Bounds on ground-state correlations in the extended Hubbard model on the chain of linked squares at n = 1/4

Spin-½ electrons move on an infinite one-dimensional lattice with sites A, B, C and D in each cell. Each cell's bonds, with the far end's cell offset in brackets, are of two types:
  α (in squares): A–B, A–C, B–D, C–D
  β (links): D–A(1)
Coordination numbers are 3 for A and D, and 2 for B and C.

  H = Σ_bonds [−t T_ij + V n_i n_j] + Σ_sites U d_i,

with T_ij = Σ_σ (c†_iσ c_jσ + h.c.), n_i = n_i↑ + n_i↓ and d_i = n_i↑ n_i↓. Here t = 1, V = 1.5 and U = 2. There are n = 1/4 electrons per site, or 1 per cell, and e is the ground-state energy per site. What can be proved about ⟨d(B0)⟩ and ⟨n(A0) n(B0)⟩ and about other local means, in any ground state averaged over the translations and point symmetries of H? Sites are named by position, so B1 is site B of cell 1.

Bounds and proved ranges are rounded outwards (lower ends down, upper ends up), and a tiny safety margin can shift even round values. Percentages and ratios come from the printed numbers.

Averaging also over spin rotations changes none of the means bounded here. The state's expectation values (moments) have the given density, and obey four more kinds of constraint. Minimizing and maximizing a mean over all symmetric moments that do so is a semidefinite program, whose dual certifies the range.

Positivity: ⟨O†O⟩ ≥ 0 for every O on one bond, and for all linear combinations of the following. Operators are taken from windows: those of radius 0 to 3, counted in bonds, around the site B0 hold 1, 3, 6 and 10 sites. The largest supplies c_i; b_i. That of radius 2 supplies S_i; {n_i, n_i²}; c_i c_i; c†_i c_j; c_i c_j; ñ_i c_j; S_i c_j; c†_i c_j c_j; S_i S_j. Here a pair i, j is a bond; ñ_i = n_i − 1; b_iσ = (2n_i,−σ − 1)c_iσ; S is the spin. Adjoints and all spin components are included. Positivity is also imposed for all O on the sites B0 C0 D0 A1. These involve 817 moments and give e ≥ −0.5728.

Energy: a ground state lies below every trial state. Uncorrelated sites, filled at random so as to minimize just the on-site terms, have energy 15/128. A Hartree–Fock state in a doubled cell (local spins up to 0.10, hardly any net spin) gives e ≤ −0.5286. Matrix-product states of bond dimension 16, 40 and 100 give e ≤ −0.5414, −0.5421 and −0.5422. So the moments' energy is held below −0.5422.

Stationarity: ⟨[H, O]⟩ = 0 for every number-conserving O. A search among O of low degree gave 14 independent equations with no new moments, raising the bound to −0.5726. An example follows. We write X_ij = Σ_σ (c†_iσ c_jσ + h.c.) n_i,−σ.
O = Σ_σ c†_iσ c_jσ − h.c., with i = B1, j = A1, gives after merging equivalent terms
  −2⟨n(A1)⟩ + 2⟨n(B1)⟩ − 0.5⟨X(A1,B1)⟩ + 0.5⟨X(B1,A1)⟩ − ⟨T(A1,D1)⟩ + ⟨T(B1,C1)⟩ + ⟨T(D0,B1)⟩ − 1.5⟨n(B1) T(A1,C1)⟩ + 1.5⟨n(A1) T(B1,D1)⟩ − 1.5⟨n(D0) T(A1,B1)⟩ = 0.
From the best trial state's unrounded means these terms are about −0.58, 0.42, −0.01, 0.01, −0.49, 0.42, 0.32, −0.03, 0.07 and −0.13, which cancel to two decimals. Without stationarity, the moments found at the lowest and highest ⟨d(B0)⟩ make it −0.04 and 0.22.

Stability: the state is a ground state of H − μN for some chemical potential μ, so ⟨O†[H − μN, O]⟩ ≥ 0. This is imposed for linear combinations of one-site operators from the window of radius 2. Since μ is unknown, they have to conserve N. For Hermitian O it is the sum rule ⟨[O, [H, O]]⟩ ≥ 0:
  O = d(B0) gives 2⟨X(B0,A0)⟩ ≥ 0;
  O = n(B0) gives 2⟨T(A0,B0)⟩ ≥ 0.

The table has the proved ranges as constraints are added, and then as some are weakened again.
constraints | ⟨d(B0)⟩ | ⟨n(A0) n(B0)⟩ | seconds
single bonds and energy | 0.0000 to 0.0343 | 0.0000 to 0.0422 | <0.1
positivity and energy | 0.0000 to 0.0230 | 0.0000 to 0.0338 | 6
+ stationarity | 0.0000 to 0.0147 | 0.0005 to 0.0305 | 7
+ stability | 0.0000 to 0.0147 | 0.0005 to 0.0305 | 7
all four, with the mean-field ceiling −0.5286 | 0.0000 to 0.0197 | 0.0000 to 0.0358 | 5
no energy ceiling | 0.0000 to 0.2035 | 0.0000 to 0.5001 | 4
no energy ceiling and no stability | 0.0000 to 0.2038 | 0.0000 to 0.5001 | 5
For ⟨d(B0)⟩, stationarity narrows the range by 36%. With no ceiling it is 14 times as wide. For ⟨n(A0) n(B0)⟩, stationarity narrows the range by 11%. With no ceiling it is 17 times as wide.

With all constraints, and P_ij = c†_i↑ c†_i↓ c_j↓ c_j↑ + h.c., the proved ranges are these, beside uncertified values.
mean | bonds apart | proved range | best trial state | mean field
⟨n(B0)⟩ | 0 | 0.158 to 0.240 | 0.212 | 0.227
⟨n(A0)⟩ | 0 | 0.260 to 0.342 | 0.288 | 0.273
⟨d(B0)⟩ | 0 | 0.0000 to 0.0147 | 0.0025 | 0.0031
⟨d(A0)⟩ | 0 | 0.000 to 0.022 | 0.008 | 0.011
⟨T(D0,A1)⟩ | 1 | 0.303 to 0.669 | 0.467 | 0.402
⟨T(A0,B0)⟩ | 1 | 0.399 to 0.492 | 0.472 | 0.483
⟨T(A0,D0)⟩ | 2 | 0.325 to 0.582 | 0.492 | 0.495
⟨T(B0,A1)⟩ | 2 | 0.184 to 0.448 | 0.319 | 0.275
⟨S(D0)·S(A1)⟩ | 1 | −0.054 to 0.012 | −0.021 | −0.023
⟨S(A0)·S(B0)⟩ | 1 | −0.023 to 0.004 | −0.009 | −0.008
⟨S(A0)·S(D0)⟩ | 2 | −0.094 to 0.049 | −0.023 | −0.010
⟨n(A0) n(B0)⟩ | 1 | 0.0005 to 0.0305 | 0.0144 | 0.0136
⟨n(D0) n(A1)⟩ | 1 | 0.000 to 0.075 | 0.038 | 0.055
⟨n(A0) n(D0)⟩ | 2 | 0.000 to 0.139 | 0.045 | 0.023
⟨P(D0,A1)⟩ | 1 | −0.025 to 0.042 | 0.014 | 0.020
⟨P(A0,B0)⟩ | 1 | −0.011 to 0.023 | 0.008 | 0.010

The sign of the spin correlation is left open for ⟨S(D0)·S(A1)⟩, ⟨S(A0)·S(B0)⟩ and ⟨S(A0)·S(D0)⟩. The ranges prove, for instance, ⟨n(A0)⟩ > ⟨n(B0)⟩. They exclude none of the mean-field values. The energy itself is known to 4.6% of the 0.6594 gained over the uncorrelated sites: −0.5726 ≤ e ≤ −0.5422.